Adsorbed layer on the checkerboard lattice, with V₁, V₂, V₂′, V₃ and V₅′

The infinite checkerboard lattice consists of the integer points (x, y) with x + y odd, with metric R² = x² + y². Only symmetries that also keep the grid of points with x and y both even count. Each site has an occupation n = 0 or 1, and H = Σ V nᵢnⱼ, counting each pair once, with couplings labelled by symmetry class. The particles model adatoms on the bridge sites of an fcc(100) face, ignoring any lower symmetry of the substrate.

class | R² | example | pairs per site
1 | 2 | (1,0) to (0,1) | 2
2 | 4 | (−1,0) to (1,0) | 1
2′ | 4 | (0,1) to (2,1) | 1
3 | 8 | (−1,0) to (1,2) | 2
5′ | 16 | (0,1) to (4,1) | 1

Bound the least energy per site E₀ at each coverage θ from 0 to 1/2, for (V₁, V₂, V₂′, V₃, V₅′) = (10, 8, 6, −1, 2), (6, 1, −4, 4, 2), (10, −4, 4, 3, 1), (12, −7, 4, 1, 1) and (3, 1, 2, 1, −1).

With spatial averages θ = ⟨n⟩ and P = ⟨nᵢnⱼ⟩, the energy per site is E = 2V₁P₁ + V₂P₂ + V₂′P₂′ + 2V₃P₃ + V₅′P₅′. An inequality that holds in every state of a small cluster can be averaged over all the cluster's symmetry images. That makes it a linear constraint on these moments in any configuration, periodic or not. Below, a, b, c, … are the values on a cluster's sites, in order, and brackets give the classes of their pairs. Coexisting domains of two structures attain the chord between their points (θ, E). Kanamori's method proves a chord to be E₀ by writing E minus the chord as a sum of nonnegative terms.

For (10, 8, 6, −1, 2), E = 20P₁ + 8P₂ + 6P₂′ − 2P₃ + 2P₅′. A search of periodic cells suggests these structures, with moments (θ, P₁, P₂, P₂′, P₃, P₅′):
I: the empty lattice; (0, 0, 0, 0, 0, 0); E = 0
II: particles only where 3x + y ≡ 1 mod 8 (8-site cell); (1/4, 0, 0, 0, 1/8, 0); E = −1/4
III: particles only where 2x + y ≡ 0, 5 mod 6 (6-site cell); (1/3, 1/12, 0, 0, 1/6, 0); E = 4/3
IV: particles only where x + y ≡ 1 mod 4 (4-site √2×√2 cell); (1/2, 1/4, 0, 0, 1/2, 1/2); E = 5

On the right triangle a (0,−1), b (−2,1), c (2,1) [ab, ac in class 3; bc in 5′], the integer N = b+c−a has ⟨N⟩ = θ and ⟨N²⟩ = 3θ − 4P₃ + 2P₅′, so N(N−1) ≥ 0 gives L₁ = θ − 2P₃ + P₅′ ≥ 0.
Chord I–II is exact, as E + θ = L₁ + 20P₁ + 8P₂ + 6P₂′ + P₅′ ≥ 0.
On the square a (1,0), b (0,1), c (2,1), d (1,2) [ab, ac, bd, cd in 1; ad, bc in 2′], N = a+b+c+d has ⟨N⟩ = 4θ and ⟨N²⟩ = 4θ + 8P₁ + 4P₂′, so (N−1)(N−2) ≥ 0 gives L₂ = 1 − 4θ + 4P₁ + 2P₂′ ≥ 0.
On the square a (0,−1), b (−1,0), c (1,0), d (0,1) [ab, ac, bd, cd in 1; ad, bc in 2], N = a+b+c+d has ⟨N⟩ = 4θ and ⟨N²⟩ = 4θ + 8P₁ + 4P₂, so (N−1)(N−2) ≥ 0 gives L₃ = 1 − 4θ + 4P₁ + 2P₂ ≥ 0.
Chord II–III is exact, as E − (19θ − 5) = L₁ + 3L₂ + 2L₃ + 4P₂ + P₅′ ≥ 0.
On (−2,1), (0,1), (2,1) [ab, bc in 2′; ac in 5′], (a+b+c−1)(a+b+c−2) ≥ 0 gives L₄ = 1 − 3θ + 2P₂′ + P₅′ ≥ 0.
Chord III–IV is exact, as E − (22θ − 6) = L₁ + L₂ + 4L₃ + L₄ + 2P₂′ ≥ 0.

So at chemical potential μ the ground state has θ = 1/4 for −1 < μ < 19 and θ = 1/3 for 19 < μ < 22. A linear program at fixed θ also bounds E₀, starting from the range that the one-site moment leaves each term alone (Fréchet's inequalities). The table gives its bound at the θ of II, III and IV as larger clusters are admitted, and the worst gap there, relative to the 7/2 by which IV beats a random arrangement with the same θ, which has E = 17/2.

θ | 1/4 | 1/3 | 1/2 | gap
each term alone (Fréchet) | −1/2 | −2/3 | −1 | 171%
plus L on ≤ 3 sites | −1/4 | −1/3 | 0 | 143%
plus L on ≤ 4 sites | −1/4 | 4/3 | 5 | 0

For (6, 1, −4, 4, 2), E = 12P₁ + P₂ − 4P₂′ + 8P₃ + 2P₅′. The candidates are:
I: θ = 0, E = 0
V: particles only where y ≡ 1 mod 4 (4-site cell); (1/4, 0, 0, 1/4, 0, 1/4); E = −1/2
VI: particles only where y ≡ 0 mod 3 (6-site cell); (1/3, 0, 1/6, 1/6, 0, 1/6); E = −1/6
VII: particles only at (1,0), (0,1), (2,1), (1,2), with periods (4,0), (0,4) (8-site 2×2 cell); (1/2, 1/4, 0, 1/2, 0, 1/2); E = 2

On a (0,−1), b (−2,1), c (0,1), d (2,1) [ac in 2; bc, cd in 2′; ab, ad in 3; bd in 5′], N = a+b−c+d has ⟨N⟩ = 2θ and ⟨N²⟩ = 4θ − 2P₂ − 4P₂′ + 4P₃ + 2P₅′, so N(N−1) ≥ 0 gives L₅ = θ − P₂ − 2P₂′ + 2P₃ + P₅′ ≥ 0.
Chord I–V is exact, as E + 2θ = 2L₅ + 12P₁ + 3P₂ + 4P₃ ≥ 0.
Chord V–VI is exact, as E − (4θ − 3/2) = (3/2)L₃ + 2L₅ + 6P₁ + 4P₃ ≥ 0.
On (0,−1), (1,0), (2,1) [ab, bc in 1; ac in 3], (a+b+c−1)(a+b+c−2) ≥ 0 gives L₆ = 1 − 3θ + 2P₁ + P₃ ≥ 0.
Chord VI–VII is exact, as E − (13θ − 9/2) = (3/2)L₃ + 2L₅ + 3L₆ + P₃ ≥ 0.
So θ = 1/4 for −2 < μ < 4 and θ = 1/3 for 4 < μ < 13. At θ = 1/2 the linear program's bound, with Fréchet's inequalities always kept, drops from 2 to 3/2 without L₃, 1 without L₅ and 1 without L₆. No other single L matters there.

For (10, −4, 4, 3, 1), E = 20P₁ − 4P₂ + 4P₂′ + 6P₃ + P₅′. The candidates are:
I: θ = 0, E = 0
VIII: particles only where y ≡ 0 mod 6 (6-site cell); (1/6, 0, 1/6, 0, 0, 0); E = −2/3
IX: particles only where y ≡ 0 mod 4 (4-site cell); (1/4, 0, 1/4, 0, 0, 1/4); E = −3/4
VI: θ = 1/3, E = 1/6
X: particles only where y ≡ 0, 2, 5 mod 8 (8-site cell); (3/8, 0, 1/4, 1/4, 1/8, 1/8); E = 7/8
XI: particles only where x ≡ 0 mod 2 (2-site cell); (1/2, 0, 1/2, 1/2, 1/2, 1/2); E = 7/2

On (−1,0), (1,0), (1,2) [ab in 2; bc in 2′; ac in 3], (a−b+c)(a−b+c−1) ≥ 0 gives L₇ = θ − P₂ − P₂′ + P₃ ≥ 0.
Chord I–VIII is exact, as E + 4θ = 4L₇ + 20P₁ + 8P₂′ + 2P₃ + P₅′ ≥ 0.
On a (1,−2), b (0,−1), c (2,−1), d (−1,0), e (1,0), f (−2,1), g (0,1), k (2,1), l (−1,2), m (1,2), add these lines, whose means follow the arrows:
  c + l − (a + f) → 0
  2km + ab + ac + df + eg + ek + fl + gm → 9P₁
  −(bg + de) − 2(ck + lm) → −6P₂
  ad + bf + cg + el → 4P₃
  am + fk → 2P₅′
  af − cl → 0, in a further class 6, with R² = 18
Over 2¹⁰ states the least sum is −1, so L₈ = 1 + 9P₁ − 6P₂ + 4P₃ + 2P₅′ ≥ 0.
Chord VIII–IX is exact, as E − (−θ − 1/2) = L₇ + (1/2)L₈ + (31/2)P₁ + 5P₂′ + 3P₃ ≥ 0.
On a (0,−1), b (−1,0), c (1,0), d (−2,1), e (0,1), f (2,1), g (1,2), add:
  c − (d + f + g) → −2θ
  2bd + ac + cf + eg + fg → 6P₁
  −ae − 2bc → −3P₂
  ad + af + bg → 3P₃
  df → P₅′
  dg − cd → 0, in a further class 4, with R² = 10
Over 2⁷ states the least sum is −1, so L₉ = 1 − 2θ + 6P₁ − 3P₂ + 3P₃ + P₅′ ≥ 0.
Chord IX–VI is exact, as E − (11θ − 7/2) = (5/2)L₂ + L₇ + L₉ + 4P₁ + 2P₃ ≥ 0.
Chord VI–X is exact, as E − (17θ − 11/2) = (9/2)L₂ + L₅ + L₆ + 3L₇ ≥ 0.
On a (1,−2), b (0,−1), c (2,−1), d (−1,0), e (1,0), f (3,0), g (0,1), k (2,1), l (1,2), add:
  4e − (b + c + g + k) − 2(d + f) − 4(a + l) → −12θ
  2(ab + ac + gl + kl) + bd + cf + dg + fk → 12P₁
  −2(bg + ck + de + ef) → −8P₂
  −2(ae + el) → −4P₂′
  2(ad + af + dl + fl) + bk + cg → 10P₃
  2al → 2P₅′
Over 2⁹ states the least sum is −6, so L₁₀ = 3 − 6θ + 6P₁ − 4P₂ − 2P₂′ + 5P₃ + P₅′ ≥ 0.
Chord X–XI is exact, as E − (21θ − 7) = 3L₂ + L₆ + L₁₀ ≥ 0.
So θ = 1/6 for −4 < μ < −1, θ = 1/4 for −1 < μ < 11, θ = 1/3 for 11 < μ < 17 and θ = 3/8 for 17 < μ < 21. At θ = 1/2 the linear program's bound drops from 7/2 to 3/2 without L₂, 59/18 without L₆ and 3 without L₁₀. No other single L matters there.

For (12, −7, 4, 1, 1), E = 24P₁ − 7P₂ + 4P₂′ + 2P₃ + P₅′. The candidates are:
I: θ = 0, E = 0
VIII: θ = 1/6, E = −7/6
IX: θ = 1/4, E = −3/2
XII: particles only where y ≡ 0, 2 mod 6 (6-site cell); (1/3, 0, 1/3, 1/6, 1/6, 1/6); E = −7/6
XI: θ = 1/2, E = 0

On the sites of L₇, (b+c−a)(b+c−a−1) ≥ 0 gives L₁₁ = θ − P₂ + P₂′ − P₃ ≥ 0.
Chord I–VIII is exact, as E + 7θ = (9/2)L₇ + (5/2)L₁₁ + 24P₁ + 6P₂′ + P₅′ ≥ 0.
Chord VIII–IX is exact, as E − (−4θ − 1/2) = 2L₇ + (1/2)L₈ + 2L₁₁ + (39/2)P₁ + 4P₂′ ≥ 0.
Chord IX–XII is exact, as E − (4θ − 5/2) = 2L₂ + 2L₇ + (1/2)L₈ + 2L₁₁ + (23/2)P₁ ≥ 0.
On (1,0), (3,0), (0,1) [ac in 1; ab in 2; bc in 4], (a−b+c)(a−b+c−1) ≥ 0 gives θ + P₁ − P₂ − P₄ ≥ 0. On the parallelogram a (1,0), b (0,1), c (4,1), d (3,2) [ab, cd in 1; ad in 3; ac, bd in 4; bc in 5′], N = a+b+c+d has ⟨N⟩ = 4θ and ⟨N²⟩ = 4θ + 4P₁ + 2P₃ + 2P₅′ + 4P₄, so (N−1)(N−2) ≥ 0 gives 1 − 4θ + 2P₁ + P₃ + P₅′ + 2P₄ ≥ 0. Adding these two with weights 2 and 1 cancels P₄ and leaves L₁₂ = 1 − 2θ + 4P₁ − 2P₂ + P₃ + P₅′ ≥ 0.
Chord XII–XI is exact, as E − (7θ − 7/2) = (5/2)L₂ + 3L₇ + 2L₁₁ + L₁₂ + 10P₁ ≥ 0.
So θ = 1/6 for −7 < μ < −4, θ = 1/4 for −4 < μ < 4 and θ = 1/3 for 4 < μ < 7.

For (3, 1, 2, 1, −1), E = 6P₁ + P₂ + 2P₂′ + 2P₃ − P₅′. The candidates are:
I: θ = 0, E = 0
XIII: particles only at (1,0), with periods (4,0), (0,4) (8-site 2×2 cell); (1/8, 0, 0, 0, 0, 1/8); E = −1/8
IX: θ = 1/4, E = 0
VI: θ = 1/3, E = 1/3
XIV: particles only at (0,−3), (1,0), (3,0), (0,1), (0,3), (1,4), (3,4), (0,7), with periods (4,0), (2,10) (20-site cell); (2/5, 1/10, 1/4, 1/10, 0, 3/10); E = 3/4
XV: particles only at (1,0), (3,0), (0,1), (0,3), with periods (4,0), (0,4) (8-site 2×2 cell); (1/2, 1/4, 1/2, 0, 0, 1/2); E = 3/2

On (0,1), (4,1) [in class 5′], L₁₃ = ⟨b(1−a)⟩ = θ − P₅′ ≥ 0.
Chord I–XIII is exact, as E + θ = L₁₃ + 6P₁ + P₂ + 2P₂′ + 2P₃ ≥ 0.
On a (−2,−1), b (0,−1), c (2,−1), d (−1,0), e (1,0), f (−2,1), g (0,1), k (2,1), l (−1,2), m (1,2), add:
  2(f + k) − 2(b + d + e + g + l + m) → −8θ
  4(df + ek + fl + km) + 2(ad + bd + be + ce + dg + eg + gl + gm) → 32P₁
  2(bg + de + lm) + af + ck → 8P₂
  4(dl + em) + ab + bc + fg + gk → 12P₂′
  2(dm + el) + ag + bf + bk + cg → 8P₃
  −2ac − 6fk → −8P₅′
  2(al + bl + bm + cm) − 2(dk + ef + fm + kl) → 0, in class 4
Over 2¹⁰ states the least sum is −2, so L₁₄ = 1 − 4θ + 16P₁ + 4P₂ + 6P₂′ + 4P₃ − 4P₅′ ≥ 0.
Chord XIII–IX is exact, as E − (θ − 1/4) = (1/4)L₁₄ + 2P₁ + (1/2)P₂′ + P₃ ≥ 0.
On a (−1,0), b (1,0), c (−2,1), d (0,1), e (2,1), f (1,2), add:
  −(a + b + d + f) → −4θ
  ac + ad + bd + be + df + ef → 6P₁
  ab → P₂
  bf + cd → 2P₂′
  af → P₃
  −ce → −P₅′
Over 2⁶ states the least sum is −1, so L₁₅ = 1 − 4θ + 6P₁ + P₂ + 2P₂′ + P₃ − P₅′ ≥ 0.
Chord IX–VI is exact, as E − (4θ − 1) = L₁₅ + P₃ ≥ 0.
On a cluster of 9 sites, optimized weights (not listed), checked on all 2⁹ states, give L₁₆ = 5 − 17θ + 16P₁ + 4P₂ + 4P₂′ + 5P₃ − 4P₅′ ≥ 0.
Chord VI–XIV is exact, as E − ((25/4)θ − 7/4) = (1/2)L₂ + (1/4)L₁₆ + (3/4)P₃ ≥ 0.
On (1,0), (0,1), (4,1) [ab in 1; ac in 4; bc in 5′], (a+b−c)(a+b−c−1) ≥ 0 gives θ + P₁ − P₅′ − P₄ ≥ 0. On a (2,−1), b (−1,0), c (0,1), d (1,2) [bc, cd in 1; ac, bd in 3; ab, ad in 4], N = a+b+c+d has ⟨N⟩ = 4θ and ⟨N²⟩ = 4θ + 4P₁ + 4P₃ + 4P₄, so (N−1)(N−2) ≥ 0 gives 1 − 4θ + 2P₁ + 2P₃ + 2P₄ ≥ 0. Adding these two with weights 2 and 1 cancels P₄ and leaves L₁₇ = 1 − 2θ + 4P₁ + 2P₃ − 2P₅′ ≥ 0.
On a (−1,0), b (1,0), c (−2,1), d (0,1), e (2,1), f (−1,2), g (1,2), add:
  −(c + e) − 4(a + b + d + f + g) → −22θ
  2(ac + ad + bd + be + cf + df + dg + eg) → 16P₁
  2(ab + fg) → 4P₂
  3(af + bg) + cd + de → 8P₂′
  2(ag + bf) → 4P₃
  −2ce → −2P₅′
Over 2⁷ states the least sum is −6, so L₁₈ = 3 − 11θ + 8P₁ + 2P₂ + 4P₂′ + 2P₃ − P₅′ ≥ 0.
Chord XIV–XV is exact, as E − ((15/2)θ − 9/4) = (1/2)L₆ + (1/4)L₁₇ + (1/2)L₁₈ ≥ 0.
So θ = 1/8 for −1 < μ < 1, θ = 1/4 for 1 < μ < 4, θ = 1/3 for 4 < μ < 25/4 and θ = 2/5 for 25/4 < μ < 15/2. At θ = 1/2 the linear program's bound drops from 3/2 to 81/56 without L₆ and 11/8 without L₁₈. No other single L matters there.

The searches whose results were kept took 1 s.